Which rows of the Q and G conditions a lower bound can do without

Example 1: MgF⁺ at 1.53 Å (singlet), in 6-31G

MgF⁺, with its nuclei 1.53 Å apart along z. We keep 8 electrons in 16 localized RHF/6-31G orbitals, and freeze 12 core electrons. Filled in Hartree–Fock: 1 = s(F), 2 = pz(F), 3 = px(F), 4 = py(F). Empty: 5 = sp(Mg), 6 = px(Mg), 7 = py(Mg), 8 = sp′(Mg). Outer (empty, and beyond the valence shells): 9–12 = s, px, py, pz on Mg; 13–16 = s, px, py, pz on F.

H is the Hamiltonian in these orbitals, defined by its integrals rounded to doubles, and E₀ is its lowest singlet energy, in this finite basis and not the continuum. Energies are in millihartree, measured from the Hartree–Fock energy, rounded to −298.74856 hartree. Hartree–Fock means the solution that our iterations reach, which need not be the lowest. Bounds are proved, rounding errors included, and other numbers are only computed. The bounds are rounded outwards, and the windows between them come from the printed numbers, as do percentages. A solve can stop short of its optimum, usually by under 0.1 millihartree, so two solves of the same program can differ slightly.

A lower bound L comes from a semidefinite program that writes H − L as a sum of squares, plus terms that vanish at this electron number and spin. The P, Q and G conditions supply the squares O†O in which O is a sum of terms a_p a_q (P), of terms a†_p a†_q (Q), or of terms a†_p a_q and a constant (G). The T2′ condition supplies (C + u)†(C + u) + (C + v)(C + v)†, whose three-body parts cancel. Here C is a sum of cubic terms a†_p a_q a_r, and u and v are sums of single annihilators. We use the doublet part of T2′, in which C has spin ½ and is a sum of terms E_pq a_r, where E_pq = a†_p↑ a_q↑ + a†_p↓ a_q↓. The dual program minimizes the energy over one- and two-electron density matrices that give the vanishing terms a zero mean and no allowed square a negative one. No real state need have these relaxed density matrices. A square's mean is a quadratic form in its coefficients, so each condition says that this form's matrix has no negative eigenvalue. To write it, we normal-order the terms with respect to Hartree–Fock, and count distinct products of spin-orbital operators as orthonormal.

An upper bound comes from a trial state, for which we try two or more choices of orbitals and starting point, suggested by a rough solve with T2′, and keep the most promising. Apart from the bound, we compute the state's second-order perturbation correction, from a random sample of its terms if there are too many to sum.

A selected-CI trial state of about 20,000 determinants in natural orbitals gives E₀ ≤ −134.46, and second-order perturbation theory would lower its energy by 0.01. P, Q and G give E₀ ≥ −143.66, so the window between the bounds is 9.20 wide.

We also impose T2′ on the 512 index triples pqr with no outer index, and keep it throughout this search. Then E₀ ≥ −143.66, a window of 9.20.

Each of P, Q and G splits into blocks by the spin of O, with a row for each of its orthonormal two-operator terms. The table describes an optimal certificate, apart from its T2′ squares. A block's weight is the sum of its squared coefficients, its rank counts the orthogonal squares that weigh over 1 millihartree, and its slack is the mean of its squares in the trial state. A spin multiplet of squares counts once in the rank, and in full in the weight. With T2′, the ranks can depend on how many squares our solver starts with, and need not be what the optimum requires.
block | rows | rank | weight | slack
singlet P | 136 | 74 | 16000 | 0.5
triplet P | 120 | 60 | 47000 | 1.9
singlet Q | 136 | 5 | 890 | 0.3
triplet Q | 120 | 0 | under 1 | 0.0
singlet G | 256 | 54 | 19000 | 5.1
triplet G | 256 | 39 | 8400 | 1.4

We now remove rows from Q and G, to make the program smaller. We sort the orbitals into classes: f = 1–4 (filled); e = 5–8 (empty valence); o = 9–16 (outer). The rows f†o of G are the terms a†_p a_q with p in f and q in o, the rows f†o† of Q are the terms a†_p a†_q, and ∗ is any orbital. Each round tries several removals, solves each roughly to find its loss, and keeps the one that loses least per row. We then solve that one accurately, so its bound can differ a little from what the loss suggests. Before solving, we find the rows' weight in the present certificate, and their deletion cost: the mean that the squares would have at the relaxed density matrices, where they now vanish, if we just deleted those terms.

A round's candidates are all such sets of rows, each within one block, that hold over 3.5% of the rows left in Q and G, counting as one any that would remove the same pairs of orbitals from the same block. If we have more than eight to choose from, we try the four with the lowest value of (deletion cost + 0.01 × weight + 0.3)/rows^1.5, and four others at random. We leave out of the tables any whose solve doesn't converge. We stop after 11 rounds, or sooner if our losses reach half the window of P, Q and G, or if a round has fewer than four removals to compare.

Round 1, with 768 rows of Q and G. We try 8 of the 38 candidates.
removal | rows | weight | deletion cost
(a) o†∗† from singlet Q | 100 | 18 | 4.7
(b) f†∗† from triplet Q | 54 | 0.0 | 0.00
(c) e†∗† from triplet Q | 54 | 0.0 | 0.00
(d) o†∗† from triplet Q | 92 | 0.0 | 0.00
(e) ∗†∗† from triplet Q | 120 | 0.0 | 0.00
(f) f†o from triplet G | 32 | 5300 | 12.9
(g) o†f from triplet G | 32 | 14 | 13.4
(h) o†o from triplet G | 64 | 590 | 1.1
Losses (here and below, from the unrounded bounds), smallest first: (e) 0.00, (b) 0.00, (c) 0.00, (d) 0.00, (h) 0.19, (a) 4.8, (f) 7.5, (g) 7.9.
We remove (e), which leaves E₀ ≥ −143.66, a window of 9.20.

Round 2, with 648 rows of Q and G. We try 8 of the 31 candidates.
removal | rows | weight | deletion cost
(a) f†o† from singlet Q | 32 | 14 | 0.11
(b) e†∗† from singlet Q | 58 | 10 | 2.2
(c) o†∗† from singlet Q | 100 | 18 | 4.7
(d) ∗†∗† from singlet Q | 136 | 890 | 0.00
(e) e†o from singlet G | 32 | 800 | 4.2
(f) e†∗ from singlet G | 64 | 1300 | 36.3
(g) o†o from singlet G | 64 | 2900 | 13.3
(h) o†∗ from singlet G | 128 | 3200 | 100
Losses, smallest first: (a) 0.21, (b) 3.2, (e) 3.4, (c) 4.8, (d) 4.9, (g) 9.6, (f) 80.1, (h) 684.
We remove (a), which leaves E₀ ≥ −143.86, a window of 9.40.

Round 3, with 616 rows of Q and G. We try 8 of the 30 candidates.
removal | rows | weight | deletion cost
(a) e†∗† from singlet Q | 58 | 9.8 | 2.4
(b) o†∗† from singlet Q | 68 | 4.6 | 4.5
(c) ∗†∗† from singlet Q | 104 | 810 | 0.00
(d) e†∗ from singlet G | 64 | 1300 | 36.3
(e) ∗†f from singlet G | 64 | 2600 | 136
(f) ∗†o from singlet G | 128 | 14000 | 103
(g) o†e from triplet G | 32 | 99 | 0.39
(h) ∗†o from triplet G | 128 | 6200 | 14.6
Losses, smallest first: (g) 0.06, (a) 3.4, (b) 4.6, (c) 4.7, (h) 9.9, (d) 80.5, (f) 709, (e) 749.
We remove (g), which leaves E₀ ≥ −143.91, a window of 9.45.

Round 4, with 584 rows of Q and G. We try 8 of the 29 candidates.
removal | rows | weight | deletion cost
(a) e†o† from singlet Q | 32 | 1.5 | 1.5
(b) e†∗† from singlet Q | 58 | 10 | 2.3
(c) o†∗† from singlet Q | 68 | 4.6 | 4.5
(d) ∗†∗† from singlet Q | 104 | 810 | 0.00
(e) e†∗ from singlet G | 64 | 1300 | 36.3
(f) f†o from triplet G | 32 | 5300 | 13.1
(g) e†∗ from triplet G | 64 | 290 | 4.5
(h) o†f from triplet G | 32 | 13 | 13.2
Losses, smallest first: (a) 2.3, (b) 3.4, (c) 4.6, (d) 4.7, (g) 4.7, (f) 7.8, (h) 8.4, (e) 80.9.
We remove (d), which leaves E₀ ≥ −148.62, a window of 14.16.

In all, removing 38% of the rows of Q and G has taken the window from 9.20 to 14.16.

Example 2: formyl fluoride, in 6-31G

The definitions and methods carry over from above, with every symbol now referring to this example.

Formyl fluoride (CHFO, SMILES O=CF). Its nuclei are fixed at these points, in Å:
O −0.247 1.12 0
C 0.379 0.129 0
F −0.196 −1.082 0
H 1.47 0.002 0
We keep 18 electrons in 26 localized RHF/6-31G orbitals, and freeze 6 core electrons. Filled in Hartree–Fock: 1 = sp(O), 2 = p(O), 3 = σ(O–C), 4 = πz(O–C), 5 = σ(C–F), 6 = σ(C–H), 7 = sp(F), 8 = pz(F), 9 = p(F). Empty: 10 = σ*(O–C), 11 = πz*(O–C), 12 = σ*(C–F), 13 = σ*(C–H). Outer (empty, and beyond the valence shells): 14–17 = s, px, py, pz on O; 18–21 = s, px, py, pz on C; 22–25 = s, px, py, pz on F; 26 = s on H.

Energies are in millihartree, measured from the Hartree–Fock energy, rounded to −212.65291 hartree.

A selected-CI trial state of about 500,000 determinants in localized orbitals gives E₀ ≤ −346.1, and second-order perturbation theory would lower its energy by 5.3. P, Q and G give E₀ ≥ −431.0, so the window between the bounds is 84.9 wide.

We also impose T2′ on the 4860 index triples pqr with at least two indices occupied in the mean field, and keep it throughout this search. Then E₀ ≥ −386.5, a window of 40.4.

The table describes an optimal certificate, apart from its T2′ squares.
block | rows | rank | weight | slack
singlet P | 351 | 147 | 10000 | 2.6
triplet P | 325 | 118 | 11000 | 1.3
singlet Q | 351 | 31 | 3700 | 1.9
triplet Q | 325 | 7 | 800 | 0.5
singlet G | 676 | 106 | 20000 | 16.4
triplet G | 676 | 49 | 4800 | 1.9

We now remove rows from Q and G, to make the program smaller. We sort the orbitals into classes: b = 6 (filled bonds to H); B = 13 (empty antibonds to H); f = 1–5, 7–9 (other filled); e = 10–12, 14–26 (other empty). The rows b†e of G are the terms a†_p a_q with p in b and q in e, the rows b†e† of Q are the terms a†_p a†_q, and ∗ is any orbital.

Round 1, with 2028 rows of Q and G. We try 8 of the 26 candidates.
removal | rows | weight | deletion cost
(a) f†e† from singlet Q | 128 | 61 | 1.1
(b) f†∗† from singlet Q | 180 | 3400 | 17.0
(c) e†e† from triplet Q | 120 | 0.6 | 0.53
(d) e†∗† from triplet Q | 280 | 400 | 0.63
(e) ∗†∗† from triplet Q | 325 | 800 | 0.00
(f) f†∗ from singlet G | 208 | 13000 | 249
(g) e†e from singlet G | 256 | 4600 | 56.4
(h) ∗†∗ from triplet G | 676 | 4800 | 0.00
Losses (here and below, from the unrounded bounds), smallest first: (c) 0.28, (d) 0.33, (e) 0.41, (a) 1.8, (h) 2.6, (b) 7.8, (f) 1500, (g) 3050.
We remove (d), which leaves E₀ ≥ −386.8, a window of 40.7.

Round 2, with 1748 rows of Q and G. We try 8 of the 23 candidates.
removal | rows | weight | deletion cost
(a) f†e† from singlet Q | 128 | 58 | 1.0
(b) ∗†e from singlet G | 416 | 15000 | 242
(c) f†f from triplet G | 64 | 280 | 1.5
(d) e†f from triplet G | 128 | 8.9 | 8.6
(e) e†e from triplet G | 256 | 720 | 2.9
(f) e†∗ from triplet G | 416 | 740 | 12.4
(g) ∗†e from triplet G | 416 | 4300 | 10.2
(h) ∗†∗ from triplet G | 676 | 4800 | 0.00
Losses, smallest first: (c) 0.75, (d) 1.3, (a) 1.7, (e) 2.4, (h) 2.5, (f) 2.5, (g) 2.5, (b) 3210.
We remove (h), which leaves E₀ ≥ −389.3, a window of 43.2.

Round 3, with 1072 rows of Q and G. We try 8 of the 16 candidates.
removal | rows | weight | deletion cost
(a) f†e† from singlet Q | 128 | 63 | 1.1
(b) e†∗† from singlet Q | 296 | 84 | 18.6
(c) f†∗† from triplet Q | 44 | 68 | 0.00
(d) ∗†∗† from triplet Q | 45 | 68 | 0.00
(e) f†e from singlet G | 128 | 10000 | 201
(f) f†∗ from singlet G | 208 | 14000 | 250
(g) e†e from singlet G | 256 | 4600 | 59.3
(h) e†∗ from singlet G | 416 | 4900 | 255
Losses, smallest first: (d) 0.07, (c) 0.07, (a) 1.9, (b) 8.2, (e) 557, (f) 2110, (g) 3900, (h) 4010.
We remove (d), which leaves E₀ ≥ −389.4, a window of 43.3.

Round 4, with 1027 rows of Q and G. We try 8 of the 15 candidates.
removal | rows | weight | deletion cost
(a) f†e† from singlet Q | 128 | 64 | 1.1
(b) f†∗† from singlet Q | 180 | 3200 | 16.0
(c) e†e† from singlet Q | 136 | 18 | 16.8
(d) e†∗† from singlet Q | 296 | 84 | 18.9
(e) ∗†∗† from singlet Q | 351 | 3500 | 0.00
(f) f†f from singlet G | 64 | 3400 | 54.2
(g) f†e from singlet G | 128 | 10000 | 201
(h) ∗†∗ from singlet G | 676 | 21000 | 2.3
Losses, smallest first: (a) 1.9, (c) 7.9, (b) 8.3, (d) 8.4, (e) 8.9, (g) 557, (f) 988, (h) 4060.
We remove (a), which leaves E₀ ≥ −391.3, a window of 45.2.

Round 5, with 899 rows of Q and G. We try 8 of the 14 candidates.
removal | rows | weight | deletion cost
(a) f†f† from singlet Q | 36 | 2500 | 13.8
(b) f†∗† from singlet Q | 52 | 2500 | 13.9
(c) e†e† from singlet Q | 136 | 15 | 14.7
(d) e†∗† from singlet Q | 168 | 22 | 15.5
(e) ∗†∗† from singlet Q | 223 | 2800 | 0.00
(f) f†∗ from singlet G | 208 | 14000 | 251
(g) e†∗ from singlet G | 416 | 4900 | 257
(h) ∗†∗ from singlet G | 676 | 21000 | 2.3
Losses, smallest first: (a) 6.3, (b) 6.4, (c) 6.4, (d) 6.5, (e) 7.0, (f) 2310, (g) 5140, (h) 5190.
We remove (e), which leaves E₀ ≥ −398.3, a window of 52.2.

Round 6, with 676 rows of Q and G. We try 8 of the 13 candidates.
removal | rows | weight | deletion cost
(a) b†∗ from singlet G | 26 | 1800 | 20.2
(b) B†∗ from singlet G | 26 | 470 | 20.2
(c) f†∗ from singlet G | 208 | 15000 | 249
(d) e†e from singlet G | 256 | 4800 | 65.1
(e) e†∗ from singlet G | 416 | 5000 | 256
(f) ∗†B from singlet G | 26 | 990 | 12.4
(g) ∗†e from singlet G | 416 | 17000 | 243
(h) ∗†∗ from singlet G | 676 | 22000 | 2.4
Losses, smallest first: (f) 22.1, (a) 23.8, (b) 23.8, (c) 2340, (d) 5290, (g) 5430, (e) 5500, (h) 5530.
We remove (f), which leaves E₀ ≥ −420.4, a window of 74.3.

Round 7, with 650 rows of Q and G. We try 8 of the 12 candidates.
removal | rows | weight | deletion cost
(a) B†∗ from singlet G | 25 | 490 | 13.7
(b) f†e from singlet G | 128 | 10000 | 210
(c) e†e from singlet G | 256 | 8000 | 181
(d) e†∗ from singlet G | 400 | 8200 | 371
(e) ∗†b from singlet G | 26 | 44 | 10.4
(f) ∗†f from singlet G | 208 | 6100 | 390
(g) ∗†e from singlet G | 416 | 20000 | 389
(h) ∗†∗ from singlet G | 650 | 26000 | 2.5
Losses, smallest first: (e) 14.1, (a) 49.0, (b) 624, (f) 1790, (c) 5360, (d) 5480, (g) 5510, (h) 5510.
We remove (e), which leaves E₀ ≥ −434.5, a window of 88.4.

In all, removing 69% of the rows of Q and G has taken the window from 40.4 to 88.4.

Example 3: thioacrolein, in 6-31G

The definitions and methods carry over from above, with every symbol now referring to this example.

Thioacrolein (C₃H₄S, SMILES C=CC=S, with its heavy atoms numbered from the left). Its nuclei are fixed at these points, in Å:
C1 −0.06 −2.3 0
C2 0.4 −1.046 0
C3 −0.46 0.096 0
S 0.082 1.631 0
H5 0.601 −3.149 0
H6 −1.118 −2.51 0
H7 1.462 −0.843 0
H8 −1.531 −0.088 0
We keep 22 electrons in 40 localized RHF/6-31G orbitals, and freeze 16 core electrons. Filled in Hartree–Fock: 1 = σ(C1–C2), 2 = πz(C1–C2), 3 = σ(C1–H5), 4 = σ(C1–H6), 5 = σ(C2–C3), 6 = σ(C2–H7), 7 = σ(C3–S), 8 = πz(C3–S), 9 = σ(C3–H8), 10 = s(S), 11 = p(S). Empty: 12 = σ*(C1–C2), 13 = πz*(C1–C2), 14 = σ*(C1–H5), 15 = σ*(C1–H6), 16 = σ*(C2–C3), 17 = σ*(C2–H7), 18 = σ*(C3–S), 19 = πz*(C3–S), 20 = σ*(C3–H8). Outer (empty, and beyond the valence shells): 21–24 = s, px, py, pz on C1; 25–28 = s, px, py, pz on C2; 29–32 = s, px, py, pz on C3; 33–36 = s, px, py, pz on S; 37 = s on H5; 38 = s on H6; 39 = s on H7; 40 = s on H8.

Energies are in millihartree, measured from the Hartree–Fock energy, rounded to −513.32507 hartree.

A selected-CI trial state of about 1 million determinants in localized orbitals gives E₀ ≤ −357.1, and second-order perturbation theory would lower its energy by 11.2. P, Q and G give E₀ ≥ −502.6, so the window between the bounds is 145.5 wide.

The table describes an optimal certificate.
block | rows | rank | weight | slack
singlet P | 820 | 415 | 21000 | 13.7
triplet P | 780 | 306 | 37000 | 14.0
singlet Q | 820 | 37 | 2700 | 10.4
triplet Q | 780 | 3 | 170 | 0.8
singlet G | 1600 | 319 | 42000 | 81.8
triplet G | 1600 | 181 | 20000 | 24.7

We now remove rows from Q and G, to make the program smaller. We sort the orbitals into classes: b = 3, 4, 6, 9 (filled bonds to H); B = 14, 15, 17, 20 (empty antibonds to H); f = 1, 2, 5, 7, 8, 10, 11 (other filled); e = 12, 13, 16, 18, 19, 21–40 (other empty). The rows b†e of G are the terms a†_p a_q with p in b and q in e, the rows b†e† of Q are the terms a†_p a†_q, and ∗ is any orbital.

With P, Q and G alone, we pass over any candidate that has 30% or more of the weight that Q and G began with.

Round 1, with 4800 rows of Q and G. We try 8 of the 26 candidates.
removal | rows | weight | deletion cost
(a) f†e† from singlet Q | 175 | 120 | 1.4
(b) f†∗† from singlet Q | 259 | 1700 | 24.7
(c) f†∗† from triplet Q | 252 | 150 | 0.27
(d) e†e† from triplet Q | 300 | 0.1 | 0.07
(e) e†∗† from triplet Q | 675 | 150 | 0.14
(f) ∗†∗† from triplet Q | 780 | 170 | 0.00
(g) f†∗ from singlet G | 280 | 18000 | 296
(h) e†f from triplet G | 175 | 32 | 30.7
Losses (here and below, from the unrounded bounds), smallest first: (d) 0.05, (c) 0.18, (e) 0.18, (f) 0.18, (a) 7.3, (h) 17.8, (b) 19.0, (g) 5760.
We remove (d), which leaves E₀ ≥ −502.7, a window of 145.6.

Round 2, with 4500 rows of Q and G. We try 8 of the 33 candidates.
removal | rows | weight | deletion cost
(a) f†e† from singlet Q | 175 | 120 | 1.4
(b) e†∗† from singlet Q | 700 | 160 | 33.1
(c) f†e† from triplet Q | 175 | 120 | 0.15
(d) f†∗† from triplet Q | 252 | 130 | 0.17
(e) e†∗† from triplet Q | 375 | 130 | 0.11
(f) ∗†∗† from triplet Q | 480 | 150 | 0.00
(g) e†f from triplet G | 175 | 32 | 30.6
(h) ∗†B from triplet G | 160 | 1900 | 22.6
Losses, smallest first: (c) 0.12, (f) 0.13, (d) 0.13, (e) 0.13, (a) 7.4, (g) 17.8, (b) 21.7, (h) 22.6.
We remove (f), which leaves E₀ ≥ −502.8, a window of 145.7.

Round 3, with 4020 rows of Q and G. We try 8 of the 31 candidates.
removal | rows | weight | deletion cost
(a) f†e† from singlet Q | 175 | 120 | 1.5
(b) f†∗† from singlet Q | 259 | 1800 | 25.4
(c) e†∗† from singlet Q | 700 | 160 | 33.7
(d) ∗†∗† from singlet Q | 820 | 2700 | 0.00
(e) b†∗ from singlet G | 160 | 12000 | 137
(f) B†∗ from triplet G | 160 | 1400 | 23.0
(g) e†∗ from triplet G | 1000 | 4000 | 47.1
(h) ∗†b from triplet G | 160 | 1000 | 30.0
Losses, smallest first: (a) 7.7, (b) 20.3, (c) 22.4, (f) 23.9, (d) 25.7, (h) 31.0, (g) 59.0, (e) 3020.
We remove (d), which leaves E₀ ≥ −528.5, a window of 171.4.

Round 4, with 3200 rows of Q and G. We try 8 of the 24 candidates.
removal | rows | weight | deletion cost
(a) B†∗ from singlet G | 160 | 3600 | 122
(b) e†f from singlet G | 175 | 240 | 234
(c) e†e from singlet G | 625 | 9800 | 110
(d) e†∗ from singlet G | 1000 | 11000 | 392
(e) e†e from triplet G | 625 | 4700 | 10.8
(f) e†∗ from triplet G | 1000 | 5100 | 63.0
(g) ∗†b from triplet G | 160 | 620 | 37.2
(h) ∗†e from triplet G | 1000 | 19000 | 63.3
Losses, smallest first: (e) 27.3, (g) 33.0, (f) 107, (h) 122, (b) 1090, (a) 3130, (c) 9470, (d) 10500.
We remove (e), which leaves E₀ ≥ −555.8, a window of 198.7.

Round 5, with 2575 rows of Q and G. We try 8 of the 31 candidates.
removal | rows | weight | deletion cost
(a) b†e from singlet G | 100 | 7500 | 31.7
(b) e†e from singlet G | 625 | 8800 | 104
(c) b†∗ from triplet G | 160 | 9600 | 44.1
(d) B†e from triplet G | 100 | 850 | 3.2
(e) e†b from triplet G | 100 | 17 | 15.9
(f) e†B from triplet G | 100 | 190 | 2.2
(g) e†∗ from triplet G | 375 | 260 | 68.3
(h) ∗†b from triplet G | 160 | 710 | 42.2
Losses, smallest first: (f) 2.5, (d) 3.5, (e) 18.3, (h) 41.9, (c) 53.8, (g) 79.5, (a) 277, (b) 16300.
We remove (f), which leaves E₀ ≥ −558.3, a window of 201.2.

Round 6, with 2475 rows of Q and G. We try 8 of the 29 candidates.
removal | rows | weight | deletion cost
(a) f†e from singlet G | 175 | 13000 | 222
(b) e†B from singlet G | 100 | 500 | 7.1
(c) e†e from singlet G | 625 | 8700 | 103
(d) B†e from triplet G | 100 | 460 | 1.8
(e) f†e from triplet G | 175 | 8200 | 48.7
(f) f†∗ from triplet G | 280 | 9700 | 54.9
(g) e†∗ from triplet G | 275 | 72 | 67.3
(h) ∗†e from triplet G | 375 | 16000 | 67.7
Losses, smallest first: (d) 2.6, (b) 21.6, (e) 71.6, (g) 77.1, (f) 91.8, (h) 95.2, (a) 2030, (c) 16300.
We remove (d), which leaves E₀ ≥ −560.9, a window of 203.8.

Round 7, with 2375 rows of Q and G. We try 8 of the 27 candidates.
removal | rows | weight | deletion cost
(a) f†∗ from singlet G | 280 | 18000 | 339
(b) e†B from singlet G | 100 | 490 | 7.2
(c) e†e from singlet G | 625 | 8600 | 104
(d) ∗†b from singlet G | 160 | 2600 | 181
(e) b†e from triplet G | 100 | 7400 | 17.0
(f) e†b from triplet G | 100 | 18 | 17.1
(g) e†∗ from triplet G | 275 | 72 | 67.0
(h) ∗†f from triplet G | 280 | 1200 | 57.8
Losses, smallest first: (f) 20.4, (b) 21.5, (e) 30.7, (g) 77.2, (h) 84.9, (d) 4040, (a) 10100, (c) 16300.
We remove (f), which leaves E₀ ≥ −581.2, a window of 224.1.

In all, removing 53% of the rows of Q and G has taken the window from 145.5 to 224.1.